Delsarte–Yudin and Cohn–Woo three-point bounds for 24 particles on the sphere S³ with the inverse-cube repulsion 1/r³

N = 24 classical particles lie on the unit sphere in ℝ⁴, and r is the chord between two. The energy E sums 1/r³ over all 276 pairs, and E₀ is its minimum.

Bounds are rounded outwards (lower ones down, upper ones up). The percentages that pairs and triples leave or close come from the printed bounds, and shares of the slack are rounded so that they add up.

With t = x·y = 1 − r²/2, a pair has f(t) = 1/(2 − 2t)^(3/2). The zonal polynomials of S³ are P₁ = t, P₂ = (4t² − 1)/3, P₃ = 2t³ − t, P₄ = (16t⁴ − 12t² + 1)/5, P₅ = (16t⁵ − 16t³ + 3t)/3, P₆ = (64t⁶ − 80t⁴ + 24t² − 1)/7, … By the addition theorem, each structure factor S_k = 1 + (1/12) Σ_pairs P_k(t) is a sum of squares. For h = Σ c_k P_k,
E = 288 c₀ − 12 h(1) + Σ_pairs (f − h) + 12 Σ_(k≥1) c_k S_k,
so E₀ ≥ 288 c₀ − 12 h(1) if h ≤ f and c₁, c₂, … ≥ 0.

Where should h touch f? The uniform moments are ⟨t^j⟩ = 0, 1/4, 0, 1/8, 0, 5/64, … If S₁ to S_m vanished, a particle's 23 partners would have Σ t^j = 24⟨t^j⟩ − 1 = −1, 5, −1, 2, −1, 7/8, … up to j = m. Rule m, the Gauss or Radau quadrature for these sums, puts w partners at each root t of a polynomial. As f's derivatives are nonnegative, its Hermite interpolant there is an h ≤ f. Each has c_k ≥ 0, and proves E₀ ≥ 12 Σ w f. The last column is the rule's own 1 + Σ w P_(m+1)(t), which no real configuration can make negative. All entries are calculated from the unrounded t and w.
m | polynomial | t (w) | f(t) | lower bound | S_(m+1)
1 | 23t + 1 | −1/23 (23) | 0.3317 | 91.5 | −6.6
2 | (t + 1)(11t − 2) | −1 (4.38), 2/11 (18.62) | 0.1250, 0.4777 | 113.2 | −6.5
3 | 19t² + 3t − 4 | −0.545 (10.62), 0.387 (12.38) | 0.1842, 0.7360 | 132.78 | −2.5
4 | (t + 1)(12t² − t − 2) | −1 (1.36), −0.369 (11.47), 0.452 (10.16) | 0.1250, 0.2208, 0.8716 | 138.74 | −1.3
5 | 10t³ + 6t² − 3t − 1 | −0.817 (3.32), −0.258 (10.42), 0.475 (9.26) | 0.1443, 0.2507, 0.9293 | 140.36 | 2.1
At m = 6, the rule has a root outside (−1, 1). Rule 5 has S₇ = 3.8, S₈ = −0.58, S₉ = −0.49, S₁₀ = 1.5, S₁₁ = 0.88. Imposing S_k ≥ 0 up to k = 20 gives 140.533.

For an explicit h of degree 5, round the nodes to −0.8, −0.8, −0.3, −0.3, 0.5, 0.5 (doubled where h is tangent). Calculated unrounded and shown to 4 decimals, f's divided differences are
order 0: 0.1464, 0.1464, 0.2385, 0.2385, 1, 1
order 1: 0.122, 0.1843, 0.2752, 0.9518, 3
order 2: 0.1245, 0.1819, 0.8458, 2.5602
order 3: 0.1149, 0.5106, 2.143
order 4: 0.3044, 1.2557
order 5: 0.7317
h = 0.1464 + 0.122(t + 0.8) + 0.1245(t + 0.8)² + 0.1149(t + 0.8)²(t + 0.3) + 0.3044(t + 0.8)²(t + 0.3)² + 0.7317(t + 0.8)²(t + 0.3)²(t − 0.5)
= 0.3422 + 0.4596t + 0.6253t² + 1.2163t³ + 1.5484t⁴ + 0.7317t⁵
= 0.6921 + 1.2964 P₁ + 1.3399 P₂ + 0.974 P₃ + 0.4839 P₄ + 0.1372 P₅.
Here f − h = (t + 0.8)²(t + 0.3)²(t − 0.5)² f⁽⁶⁾(ξ)/720 ≥ 0, h(1) = 4.924 and E₀ ≥ 140.2.

Could real particles follow rule 5? Call its shells A, B, C. The polynomials ℓ_a = Σ ℓ_ak P_k that are 1 on shell a and 0 on the others are 0.1765 − 0.3005 P₁ + 1.0368 P₂, 0.337 − 0.835 P₁ − 1.8291 P₂, 0.4865 + 1.1355 P₁ + 0.7922 P₂. Sums of their products would be uniform averages, so a pair in shell c, at t, would carry 24 Σ ℓ_ak ℓ_bk P_k(t)/n_k − ℓ_a(1)δ_bc − ℓ_b(1)δ_ac triangles with the other sides a and b, where n_k = 1, 4, 9 counts harmonics. The table uses the unrounded t and ℓ, and takes each triangle on one of its sides.
ab on c | Gram determinant | count
AA on A | −2.096 | 0.077
AB on A | −0.747 | −0.295
AC on A | 0.073 | 2.54
BB on A | 0.091 | 4.28
BC on A | 0.24 | 6.431
CC on A | −0.488 | 0.29
BB on B | 0.767 | 4.118
BC on B | 0.705 | 3.933
CC on B | 0.366 | 3.278
CC on C | 0.538 | 4.471
The count is negative for AB on A. The count is positive, although a negative determinant forbids the triangle, for AA on A and CC on A.

For three distinct particles x, y, z let u = x·y, v = x·z, p = y·z − uv and q = (1 − u²)(1 − v²). The zonal polynomials of the azimuths about x become Q₀ = 1, Q₁ = p, Q₂ = (3p² − q)/2, Q₃ = (5p³ − 3pq)/2, Q₄ = (35p⁴ − 30p²q + 3q²)/8, Q₅ = (63p⁵ − 70p³q + 15pq²)/8, … Averaged over triples, M_k[i, j] = 22⟨u^i v^j Q_k⟩ + ⟨u^(i+j) (1 − u²)^k⟩ is positive semidefinite, by the same addition theorem, and the Gram determinant requires q ≥ p². A semidefinite program adds this up to total degree D, and interval arithmetic verifies its bound.
D | moments | nearest shells t (w) with w > 0.06, uncertified | lower bound | seconds
10 | 66 | …, −0.88 (1.9), −0.5 (4.5), −0.17 (7.4), 0.46 (4.7), 0.5 (4.3) | 140.697 | 0.2
12 | 101 | …, −0.54 (3.4), −0.22 (7.7), 0.05 (1), 0.46 (6.1), 0.53 (2.8) | 140.973 | 1.4
14 | 146 | …, −0.35 (4.8), −0.13 (4.8), 0.31 (1.1), 0.49 (8), 0.63 (0.1) | 141.086 | 4.4
16 | 203 | …, −0.49 (4), −0.23 (5.8), −0.01 (2), 0.42 (3.4), 0.51 (5.5) | 141.227 | 25

The best of 1000 numerical descents has, numerically, the same distances around every particle. Its pairs lie at t = −1 (×12), −1/2 (×96), 0 (×72), 1/2 (×96), where f = 0.1250, 0.1925, 0.3536, 1.000. Its verified energy gives 141.227 ≤ E₀ ≤ 141.432. Pairs alone leave 0.64% of the upper bound. Triples close 18.2% of that at D = 10, 48.9% at D = 12, 61.5% at D = 14 and 77.2% at D = 16, leaving 0.14%.

At D = 12 the gain over pairs (uncertified) falls to 88% without M₀, 3% without M₁, 44% without M₂, 65% without M₃ and 86% without M₄. It stays above 95% without any one of q ≥ p² and M₅. These tests don't cover the other constraints. At D = 16, S₁ to S₉ are 0, 0.0014, 0.00017, 0.0065, 0.082, 2.5, 2.3, 0.55, 0.18 in the relaxed optimum (where 0 means under 10⁻⁴) and 0, 0, 0, 0, 0, 3.4, 0, 2.7, 0 in the trial. On the trial, the certificate's slack comes from M₄ (30%), penalized triangles (29%), M₀ (27%), M₆ (14%) and smaller terms (under 1%). No pair's slack can exceed the gap, so interval bounds on it show that a ground state has every r ≥ 0.51.